BC₃²²⁺ as a butterfly: a two-sided bound from Temple's inequality, with the next level bounded by Sturmians

An electron moves around these fixed nuclei, with positions (x, y, z) in bohr:
  1: charge 5 at (0, 0.279, −0.126)
  2: charge 6 at (0, −0.221, −0.126)
  3: charge 6 at (0.375, 0.029, 0.099)
  4: charge 6 at (−0.375, 0.029, 0.099)
E is the ground-state energy. In atomic units, without the constant repulsion between the nuclei, H = −∇²/2 + V, where V is the sum over the nuclei of −(charge)/(distance from the nucleus). Write Δ for ∇².
A variational calculation with many Gaussians gives E ≈ −56.64 (computed). It guides the search, but the proof does not rely on it. The task is to bound E from both sides, without a basis set. Proved bounds are rounded outwards at each step, and the window comes from the printed bounds.

Let E₁ be the next level among states that are even in x, as the lowest one is. On these states (H − E)(H − E₁) ≥ 0, as no level lies between. For a trial state with mean ⟨H⟩ < E₁ and variance σ² = ⟨H²⟩ − ⟨H⟩², that gives
  ⟨H⟩ − σ²/(E₁ − ⟨H⟩) ≤ E ≤ ⟨H⟩ (Temple's inequality).
E₁ may be replaced by a proved lower bound that is still above ⟨H⟩, but not by a variational estimate, which is too high. So first bound E₁ from below.

Let T = (k² − ∇²)/2. By the Birman–Schwinger principle, H has as many levels below −k²/2 as −kT⁻¹V has eigenvalues above k. For one nucleus of charge Z, that operator's eigenvalues are Z/n, and its eigenfunctions are the Sturmians of shell n, which are hydrogen-like orbitals that all have the exponent k. Keep the shells n ≤ N on each nucleus, and raise its other eigenvalues to Z/(N + 1). In the inner product ⟨f|T|g⟩, that gives
  −kT⁻¹V ≤ C + F,
where the number C is the sum of Z/(N + 1) over the nuclei, and F is the sum of Z(1/n − 1/(N + 1)) times the projection on each shell that is kept. F has finite rank, so its eigenvalues are those of a small matrix of the Sturmians' overlaps. These are polynomials times exponentials, such as (1 + kR) exp(−kR) for two 1s Sturmians a distance R apart. If C plus F's second largest eigenvalue on these states is at most k, then E₁ ≥ −k²/2. Each step tries one more shell on each group of nuclei, up to N = 3, and keeps the best if it gains enough. Here are the smallest such k, rounded up, as shells are added, where N is listed for the groups of nuclei {1}, {2} and {3, 4}:
  N | size of the matrix | C | k | F's two largest eigenvalues | −k²/2, rounded down
  1, 1, 1 | 3 | 11.500 | 14.5 | 3.025, 2.977 | −105.2
  2, 1, 1 | 6 | 10.667 | 13.8 | 3.339, 3.033 | −95.3
  1, 2, 1 | 6 | 10.500 | 13.6 | 4.002, 3.007 | −92.5
  1, 1, 2 | 7 | 9.500 | 12.6 | 4.010, 3.015 | −79.4 (kept)
  2, 1, 2 | 10 | 8.667 | 12.1 | 4.035, 3.353 | −73.3
  1, 2, 2 | 10 | 8.500 | 12.5 | 4.097, 3.937 | −78.2
  1, 1, 3 | 16 | 8.500 | 11.7 | 4.523, 3.166 | −68.5 (kept)
  2, 1, 3 | 19 | 7.667 | 11.3 | 4.570, 3.554 | −63.9 (kept)
  1, 2, 3 | 19 | 7.500 | 11.7 | 4.578, 4.102 | −68.5
  3, 1, 3 | 25 | 7.250 | 11.2 | 4.671, 3.919 | −62.8
  2, 2, 3 | 22 | 6.667 | 10.9 | 4.749, 4.151 | −59.5 (kept)
  3, 2, 3 | 28 | 6.250 | 10.5 | 5.046, 4.209 | −55.2 (kept)
  2, 3, 3 | 28 | 6.167 | 10.7 | 5.103, 4.448 | −57.3
  3, 3, 3 | 34 | 5.750 | 10.3 | 5.479, 4.483 | −53.1 (kept)
At k = 10.3, the condition was verified in interval arithmetic, which proves E₁ ≥ −53.1.

Terms that are alike share a coefficient, and are written as sums:
  Σ is over all the nuclei
  Σ_A is over nucleus 1
  Σ_B is over nucleus 2
  Σ_K is over the pair (1, 2), 0.50 apart
  Σ_L is over the pairs (1, 3) and (1, 4), 0.50 apart
  Σ_M is over the pairs (2, 3) and (2, 4), 0.50 apart
  Σ_T is over the triples (1, 2, 3) and (1, 2, 4)
Inside a sum, a, b and d are the electron's distances from the first, second and third nucleus. So |∇a| = 1 and Δa = 2/a, and c = ∇a·∇b is the cosine of the angle between the directions to the two nuclei. Also r² = x² + y² + z².

Now take ψ = P, with P a combination of Slater-like functions, so that Hψ = VP − ΔP/2. The variance is the mean square of Hψ/ψ − ⟨H⟩, the deviation of the local energy. The tables of regions show where that is large, but do not steer the search. Each round scans a fixed list of functions, with exponents and constants sized from the variational calculation, skipping any that are nearly combinations of those in use. Of the candidates that do not raise ⟨H⟩ too far, it keeps the one that gives the least σ². The others shown are sampled afterwards, favouring a low σ² or ⟨H⟩ but leaving out near-ties with the one kept. These rounds are only computed, and the last state is then treated rigorously.

Using the computed E, draw an exponent at random near 0.9√(−2E), and round it. Start with equal orbitals on all the nuclei, P = Σ(exp(−9.1a)).
Then ⟨H⟩ ≈ −50.99 and σ² ≈ 760. As ⟨H⟩ is above −53.1, this gives no lower bound yet.

Round 1. The variance comes from these regions:
  region | probability | share of σ² | mean deviation there
  within 0.1 of nucleus 1 | 6% | 32% | 39
  within 0.1 of nucleus 2 | 6% | 15% | 23
  within 0.1 of nucleus 3 or 4 | 11% | 35% | 30
  elsewhere | 77% | 18% | −9
Some of the candidates have these Laplacians:
  f = Σ_A(exp(−15a)), Δf = Σ_A((225 − 30/a) exp(−15a)).
  f = x² exp(−9.1√(0.2 + r²))/(0.2 + r²), Δf = (2/(0.2 + r²) − 63.7x²/((0.2 + r²)√(0.2 + r²)) − 14x²/(0.2 + r²)² + 82.81r²x²/(0.2 + r²)² + 45.5r²x²/((0.2 + r²)²√(0.2 + r²)) + 8r²x²/(0.2 + r²)³) exp(−9.1√(0.2 + r²)).
  f = Σ_K((a + b) exp(−4.55a − 4.55b)), Δf = Σ_K((2/a − 9.1(a + b)/a + 2/b − 9.1(a + b)/b − 18.2(1 + c) + 41.405(1 + c)(a + b)) exp(−4.55a − 4.55b)).
  f = Σ_A(a² exp(−15a)), Δf = Σ_A((6 − 90a + 225a²) exp(−15a)).
  f = Σ_A(a exp(−9.1a)), Δf = Σ_A((2/a − 36.4 + 82.81a) exp(−9.1a)).
With the coefficients that minimize σ² for each of the 90 candidates, the results include:
  function | its coefficient | ⟨H⟩ | σ²
  Σ_A(exp(−15a)) | −0.44 | −51.79 | 552
  Σ_T(exp(−3.1a − 3.1b − 3.1d)) | 13 | −56.15 | 18.5
  x² exp(−9.1√(0.2 + r²))/(0.2 + r²) | 220 | −51.19 | 254
  Σ_K((a + b) exp(−4.55a − 4.55b)) | 23 | −55.39 | 39.6
  Σ_A(a² exp(−15a)) | 98 | −52.04 | 400
  Σ_A(a exp(−9.1a)) | 6.7 | −52.68 | 282
Keep Σ_T(exp(−3.1a − 3.1b − 3.1d)). Rounded, P = Σ(exp(−9.1a)) + 13 Σ_T(exp(−3.1a − 3.1b − 3.1d)).
Then ⟨H⟩ ≈ −56.2 and σ² ≈ 19. Temple's correction is about 19/3.1 ≈ 6.1.

Round 2. The variance comes from these regions:
  region | probability | share of σ² | mean deviation there
  within 0.1 of nucleus 1 | 3% | 17% | 5
  within 0.1 of nucleus 2 | 3% | 18% | −9
  within 0.1 of nucleus 3 or 4 | 4% | 7% | 1
  elsewhere | 90% | 58% | 0.1
Some of the candidates have these Laplacians:
  f = Σ_M(exp(−7.28a − 1.82b)), Δf = Σ_M((−14.56/a − 3.64/b + 3.3124(17 + 8c)) exp(−7.28a − 1.82b)).
  f = Σ_A(exp(−30a)), Δf = Σ_A((900 − 60/a) exp(−30a)).
  f = Σ_M(exp(−4.55a − 4.55b)), Δf = Σ_M((−9.1/a − 9.1/b + 41.405(1 + c)) exp(−4.55a − 4.55b)).
  f = z exp(−9.1√(0.05 + r²))/(0.05 + r²), Δf = (−45.5z/((0.05 + r²)√(0.05 + r²)) − 10z/(0.05 + r²)² + 82.81r²z/(0.05 + r²)² + 45.5r²z/((0.05 + r²)²√(0.05 + r²)) + 8r²z/(0.05 + r²)³) exp(−9.1√(0.05 + r²)).
  f = Σ_M(a exp(−9.1b)), Δf = Σ_M((2/a − 18.2a/b + 82.81a − 18.2c) exp(−9.1b)).
  f = Σ_B(exp(−9.1a)), Δf = Σ_B((82.81 − 18.2/a) exp(−9.1a)).
With the coefficients that minimize σ² for each of the 89 candidates, the results include:
  function | its coefficient | ⟨H⟩ | σ²
  Σ_M(exp(−7.28a − 1.82b)) | 2.2 | −56.44 | 8.61
  Σ_A(exp(−30a)) | −0.10 | −56.19 | 15.8
  Σ_M(exp(−4.55a − 4.55b)) | 3.5 | −56.44 | 13.1
  z exp(−9.1√(0.05 + r²))/(0.05 + r²) | 0.39 | −56.18 | 17.0
  Σ_M(a exp(−9.1b)) | no gain (meaning under about 1%)
  Σ_B(exp(−9.1a)) | 0.87 | −56.32 | 12.6
Keep Σ_M(exp(−7.28a − 1.82b)). Rounded, P = Σ(exp(−9.1a)) + 15 Σ_T(exp(−3.1a − 3.1b − 3.1d)) + 2 Σ_M(exp(−7.28a − 1.82b)).
Then ⟨H⟩ ≈ −56.4 and σ² ≈ 8.7. Temple's correction is about 8.7/3.3 ≈ 2.6.

Round 3. The variance comes from these regions:
  region | probability | share of σ² | mean deviation there
  within 0.1 of nucleus 1 | 2% | 8% | 2
  within 0.1 of nucleus 2 | 6% | 8% | 0.2
  within 0.1 of nucleus 3 or 4 | 2% | 7% | −4.5
  elsewhere | 90% | 77% | 0.1
Some of the candidates have these Laplacians:
  f = Σ_M((a + b) exp(−4.55a − 4.55b)), Δf = Σ_M((2/a − 9.1(a + b)/a + 2/b − 9.1(a + b)/b − 18.2(1 + c) + 41.405(1 + c)(a + b)) exp(−4.55a − 4.55b)).
  f = Σ_K(exp(−4.55a − 4.55b)/(a + b)), Δf = Σ_K((−9.1/(a(a + b)) − 9.1/(b(a + b)) + 41.405(1 + c)/(a + b) − 2/(a(a + b)²) − 2/(b(a + b)²) + 18.2(1 + c)/(a + b)² + 4(1 + c)/(a + b)³) exp(−4.55a − 4.55b)).
  f = Σ_B(a exp(−9.1a)), Δf = Σ_B((2/a − 36.4 + 82.81a) exp(−9.1a)).
  f = Σ_L(exp(−9.1b)/(0.2 + a)), Δf = Σ_L((−18.2/(b(0.2 + a)) + 82.81/(0.2 + a) − 2/(a(0.2 + a)²) + 18.2c/(0.2 + a)² + 2/(0.2 + a)³) exp(−9.1b)).
  f = y exp(−15√(0.05 + r²)), Δf = (225r²y/(0.05 + r²) + 15r²y/((0.05 + r²)√(0.05 + r²)) − 75y/√(0.05 + r²)) exp(−15√(0.05 + r²)).
With the coefficients that minimize σ² for each of the 88 candidates, the results include:
  function | its coefficient | ⟨H⟩ | σ²
  Σ_T((a + b + d) exp(−3.1a − 3.1b − 3.1d)) | 5.6 | −56.523 | 4.68
  Σ_M((a + b) exp(−4.55a − 4.55b)) | 4.4 | −56.540 | 4.85
  Σ_K(exp(−4.55a − 4.55b)/(a + b)) | −1.5 | −56.543 | 5.63
  Σ_B(a exp(−9.1a)) | 2.5 | −56.430 | 6.45
  Σ_L(exp(−9.1b)/(0.2 + a)) | 0.22 | −56.465 | 7.96
  y exp(−15√(0.05 + r²)) | −12 | −56.441 | 8.44
Keep Σ_T((a + b + d) exp(−3.1a − 3.1b − 3.1d)). Rounded, P = Σ(exp(−9.1a)) + 7 Σ_T(exp(−3.1a − 3.1b − 3.1d)) + 1.8 Σ_M(exp(−7.28a − 1.82b)) + 6 Σ_T((a + b + d) exp(−3.1a − 3.1b − 3.1d)).
Then ⟨H⟩ ≈ −56.5 and σ² ≈ 4.7. Temple's correction is about 4.7/3.4 ≈ 1.4.

Round 4. The variance comes from these regions:
  region | probability | share of σ² | mean deviation there
  within 0.1 of nucleus 1 | 2% | 9% | 0.6
  within 0.1 of nucleus 2 | 5% | 8% | −0.6
  within 0.1 of nucleus 3 or 4 | 3% | 18% | −5
  in between | 89% | 61% | 0.1
  over 0.5 from every nucleus | 1% | 4% | 4.7
Some of the candidates have these Laplacians:
  f = Σ_K(a² exp(−9.1b)), Δf = Σ_K((6 − 18.2a²/b + 82.81a² − 36.4ac) exp(−9.1b)).
  f = Σ_M(exp(−1.82a − 7.28b)), Δf = Σ_M((−3.64/a − 14.56/b + 3.3124(17 + 8c)) exp(−1.82a − 7.28b)).
With the coefficients that minimize σ² for each of the 87 candidates, the results include:
  function | its coefficient | ⟨H⟩ | σ²
  Σ_K(a² exp(−9.1b)) | no gain
  Σ_A(a exp(−9.1a)) | 0.82 | −56.516 | 4.37
  Σ_T(abd exp(−3.1a − 3.1b − 3.1d)) | −34 | −56.529 | 3.67
  Σ_M(exp(−1.82a − 7.28b)) | 1.6 | −56.589 | 2.77
  y exp(−15√(0.05 + r²)) | no gain
Keep Σ_M(exp(−1.82a − 7.28b)). Rounded, P = Σ(exp(−9.1a)) + 9 Σ_T(exp(−3.1a − 3.1b − 3.1d)) + 3 Σ_M(exp(−7.28a − 1.82b)) + 6.2 Σ_T((a + b + d) exp(−3.1a − 3.1b − 3.1d)) + 2 Σ_M(exp(−1.82a − 7.28b)).
Then ⟨H⟩ ≈ −56.59 and σ² ≈ 2.8. Temple's correction is about 2.8/3.5 ≈ 0.80.

Round 5. The variance comes from these regions:
  region | probability | share of σ² | mean deviation there
  within 0.1 of nucleus 1 | 2% | 9% | −3.7
  within 0.1 of nucleus 2 | 5% | 14% | −0.1
  within 0.1 of nucleus 3 or 4 | 3% | 12% | −0.1
  in between | 89% | 60% | 0.1
  over 0.5 from every nucleus | 1% | 5% | 4.0
Some of the candidates have these Laplacians:
  f = Σ_K((a − b)² exp(−4.55a − 4.55b)), Δf = Σ_K((4(a − b)/a − 9.1(a − b)²/a − 4(a − b)/b − 9.1(a − b)²/b + 4(1 − c) + 41.405(1 + c)(a − b)²) exp(−4.55a − 4.55b)).
  f = z exp(−9.1√(0.2 + r²))/(0.2 + r²), Δf = (−45.5z/((0.2 + r²)√(0.2 + r²)) − 10z/(0.2 + r²)² + 82.81r²z/(0.2 + r²)² + 45.5r²z/((0.2 + r²)²√(0.2 + r²)) + 8r²z/(0.2 + r²)³) exp(−9.1√(0.2 + r²)).
  f = Σ_K(ab exp(−4.55a − 4.55b)), Δf = Σ_K((2a/b + 2b/a − 9.1a(2 + c) − 9.1b(2 + c) + 2c + 41.405ab(1 + c)) exp(−4.55a − 4.55b)).
  f = Σ_M(exp(−9.1b)/(0.5 + a)), Δf = Σ_M((−18.2/(b(0.5 + a)) + 82.81/(0.5 + a) − 2/(a(0.5 + a)²) + 18.2c/(0.5 + a)² + 2/(0.5 + a)³) exp(−9.1b)).
With the coefficients that minimize σ² for each of the 86 candidates, the results include:
  function | its coefficient | ⟨H⟩ | σ²
  Σ_T(abd exp(−3.1a − 3.1b − 3.1d)) | −43 | −56.603 | 1.76
  Σ_K((a − b)² exp(−4.55a − 4.55b)) | 19 | −56.598 | 2.19
  Σ_A(exp(−15a)) | no gain
  z exp(−9.1√(0.2 + r²))/(0.2 + r²) | 7.4 | −56.604 | 2.38
  Σ_K(ab exp(−4.55a − 4.55b)) | −39 | −56.603 | 1.98
  Σ_M(exp(−9.1b)/(0.5 + a)) | −0.33 | −56.591 | 2.55
Keep Σ_T(abd exp(−3.1a − 3.1b − 3.1d)). Rounded, P = Σ(exp(−9.1a)) + 5 Σ_T(exp(−3.1a − 3.1b − 3.1d)) + 3 Σ_M(exp(−7.28a − 1.82b)) + 13 Σ_T((a + b + d) exp(−3.1a − 3.1b − 3.1d)) + 2 Σ_M(exp(−1.82a − 7.28b)) − 40 Σ_T(abd exp(−3.1a − 3.1b − 3.1d)).
Then ⟨H⟩ ≈ −56.60 and σ² ≈ 1.8. Temple's correction is about 1.8/3.5 ≈ 0.51.

Round 6. The variance comes from these regions:
  region | probability | share of σ² | mean deviation there
  within 0.1 of nucleus 1 | 2% | 8% | −2.7
  within 0.1 of nucleus 2 | 5% | 9% | −0.5
  within 0.1 of nucleus 3 or 4 | 3% | 10% | −0.5
  in between | 89% | 70% | 0.1
  over 0.5 from every nucleus | 1% | 3% | −1.5
Some of the candidates have these Laplacians:
  f = Σ_M((a + b)² exp(−4.55a − 4.55b)), Δf = Σ_M((4(a + b)/a − 9.1(a + b)²/a + 4(a + b)/b − 9.1(a + b)²/b + 4(1 + c) − 36.4(1 + c)(a + b) + 41.405(1 + c)(a + b)²) exp(−4.55a − 4.55b)).
  f = Σ_M(exp(−9.1a − 4.55b)), Δf = Σ_M((−18.2/a − 9.1/b + 20.7025(5 + 4c)) exp(−9.1a − 4.55b)).
With the coefficients that minimize σ² for each of the 85 candidates, the results include:
  function | its coefficient | ⟨H⟩ | σ²
  z exp(−9.1√(0.2 + r²))/(0.2 + r²) | 7.7 | −56.618 | 1.40
  Σ_M((a + b)² exp(−4.55a − 4.55b)) | 2.2 | −56.602 | 1.62
  Σ_M(exp(−9.1a − 4.55b)) | −2.7 | −56.596 | 1.48
  Σ_B(exp(−9.1a)) | no gain
Keep z exp(−9.1√(0.2 + r²))/(0.2 + r²). Rounded, P = Σ(exp(−9.1a)) + 6 Σ_T(exp(−3.1a − 3.1b − 3.1d)) + 2.8 Σ_M(exp(−7.28a − 1.82b)) + 12 Σ_T((a + b + d) exp(−3.1a − 3.1b − 3.1d)) + 1.8 Σ_M(exp(−1.82a − 7.28b)) − 40 Σ_T(abd exp(−3.1a − 3.1b − 3.1d)) + 8z exp(−9.1√(0.2 + r²))/(0.2 + r²).
Then ⟨H⟩ ≈ −56.62 and σ² ≈ 1.4. Temple's correction is about 1.4/3.5 ≈ 0.40.
One more round still finds a gain, but only six rounds were planned, so stop here.

For the last state kept, integration with interval arithmetic on boxes, with separate bounds at the nuclei and far away, gives −56.633 ≤ ⟨H⟩ ≤ −56.604 and σ² ≤ 1.43. Temple's correction is at most 1.43/3.50 ≤ 0.409, which proves −57.042 ≤ E ≤ −56.604, a window of 0.44.